Casimir bounds for a Heisenberg magnet on an infinite decorated chain of four sites per cell

Site i has spin sᵢ and spin vector Sᵢ (ħ = 1). H is the sum of h over all shifts of the site numbers by multiples of 4. Enclose the ground-state energy per cell, e₀, for
  (a) h = 3S₁·S₂ + S₁·S₄ + S₁·S₅ + 2S₁·S₆ + 2S₂·S₃ + 2S₃·S₄, with all spins 3/2
  (b) h = S₁·S₂ + S₁·S₄ + 2S₁·S₅ + 4S₁·S₆ + 4S₂·S₃ + S₃·S₄, with all spins 1/2
  (c) h = S₁·S₂ + S₁·S₄ + S₁·S₅ + S₁·S₆ + 2S₂·S₃ + 2S₃·S₄, with all spins 1/2

(a) Giving each term its own lowest eigenvalue, e₀ ≥ −165/4. Larger blocks can do better, and the addition of angular momenta solves some of them. Translates of a term count as the same term.

If the spins of two groups of sites add up to p ≥ q, the scalar product of their spin vectors is at least −q(p + 1). Allowing stars (a site with some of its neighbours), write h as the sum of the left sides in
  (1/2)S₁·S₂ ≥ −(1/2)·(3/2)·(5/2) = −15/8
  (3/2)S₃·S₄ ≥ −(3/2)·(3/2)·(5/2) = −45/8
  (1/2)S₁·(S₂ + S₄) ≥ −(1/2)·(3/2)·4 = −3
  (1/2)S₅·(S₁ + S₆ + S₈ + S₉ + S₁₀) ≥ −(1/2)·(3/2)·(17/2) = −51/8
  (3/2)S₆·(S₁ + S₅ + S₇) ≥ −(3/2)·(3/2)·(11/2) = −99/8
  (1/2)S₃·(S₂ + S₄) ≥ −3
The shared terms add up: 1/2 + 1/2 + 1/2 + 3/2 = 3 for S₁·S₂; 3/2 + 1/2 = 2 for S₃·S₄, S₂·S₃; 1/2 + 1/2 = 1 for S₁·S₄; (1/2)·2 = 1 for S₁·S₅; 1/2 + 3/2 = 2 for S₁·S₆. So e₀ ≥ −129/4 = −32.25.

Over all pairs of a group with total spin S, Σ Sᵢ·Sⱼ = [S(S+1) − Σ sᵢ(sᵢ+1)]/2. Allowing fully connected groups, write h as the sum of the left sides in
  S₁·S₂ ≥ −(3/2)·(5/2) = −15/4
  S₆·(S₁ + S₅ + S₇) ≥ −(3/2)·(11/2) = −33/4
  S₃·(S₂ + S₄) ≥ −(3/2)·4 = −6
  S₄·(S₁ + S₃) ≥ −6
  S₁·S₅ + S₁·S₆ + S₅·S₆ ≥ (3/4 − 3·(15/4))/2 = −21/4
Here 1 + 1 + 1 = 3 for S₁·S₂; 1 + 1 = 2 for S₁·S₆, S₂·S₃, S₃·S₄. So e₀ ≥ −117/4 = −29.25. Allowing bipartite blocks (two groups with every bond between them) gains nothing.

For an upper bound, take the state, repeated every four sites, with
  S₂ + S₄ (spin 3) and S₁ + S₃ (spin 3) coupled to spin 0, with scalar product −12
In a group of sites at its largest spin p, Sᵢ acts as sᵢ/p times the group's spin, and an inner bond gives sᵢsⱼ. A bond between separate factors of the state gives ⟨Sᵢᶻ⟩⟨Sⱼᶻ⟩. This gives ⟨h⟩ = 3·(−3) − 3 + 2·(−3) + 2·(−3) = −24.

Hence −29.25 ≤ e₀ ≤ −24, a gap of 22% of the trial energy's depth below the spectrum's mean (at 0).

(b) Term by term, e₀ ≥ −39/4.

Allowing stars, write h as the sum of the left sides in
  S₅·(S₁ + S₆ + S₈ + S₉ + S₁₀) ≥ −(1/2)·(7/2) = −7/4
  3S₆·(S₁ + S₇) ≥ −3·(1/2)·2 = −3
  S₃·(S₂ + S₄) ≥ −(1/2)·2 = −1
Here 1·2 = 2 for S₁·S₅; 1 + 3 = 4 for S₁·S₆; 3 + 1 = 4 for S₂·S₃. So e₀ ≥ −23/4 = −5.75. Allowing fully connected groups gains nothing. Allowing bipartite blocks gains nothing.

For an upper bound, take the state, repeated every four sites, with
  S₄ + S₆ (spin 1) and S₁ + S₇ (spin 1) coupled to spin 0, with scalar product −2
This gives ⟨h⟩ = −1/2 + 4·(−1/2) + 4·(−1/2) = −9/2 = −4.5.

Hence −5.75 ≤ e₀ ≤ −4.5, a gap of 28% of the trial energy's depth below the spectrum's mean (at 0). A ring of 12 sites gives −4.694 (uncertified).

(c) Term by term, e₀ ≥ −6.

Allowing stars, write h as the sum of the left sides in
  (1/2)S₅·(S₁ + S₆ + S₈ + S₉ + S₁₀) ≥ −(1/2)·(1/2)·(7/2) = −7/8
  (1/2)S₆·(S₁ + S₅ + S₇) ≥ −(1/2)·(1/2)·(5/2) = −5/8
  (3/2)S₃·(S₂ + S₄) ≥ −(3/2)·(1/2)·2 = −3/2
  (1/2)S₄·(S₁ + S₃) ≥ −(1/2)·(1/2)·2 = −1/2
Here (1/2)·2 = 1 for S₁·S₅; 1/2 + 1/2 = 1 for S₁·S₂, S₁·S₄, S₁·S₆; 1/2 + 3/2 = 2 for S₂·S₃; 3/2 + 1/2 = 2 for S₃·S₄. So e₀ ≥ −7/2 = −3.5. Allowing fully connected groups gains nothing. Allowing bipartite blocks gains nothing.

For an upper bound, take the state, repeated every four sites, with
  S₂ + S₄ (spin 1) and S₁ + S₃ (spin 1) coupled to spin 0, with scalar product −2
This gives ⟨h⟩ = −1/2 − 1/2 + 2·(−1/2) + 2·(−1/2) = −3.

Hence −3.5 ≤ e₀ ≤ −3, a gap of 17% of the trial energy's depth below the spectrum's mean (at 0). A ring of 12 sites gives −3.035.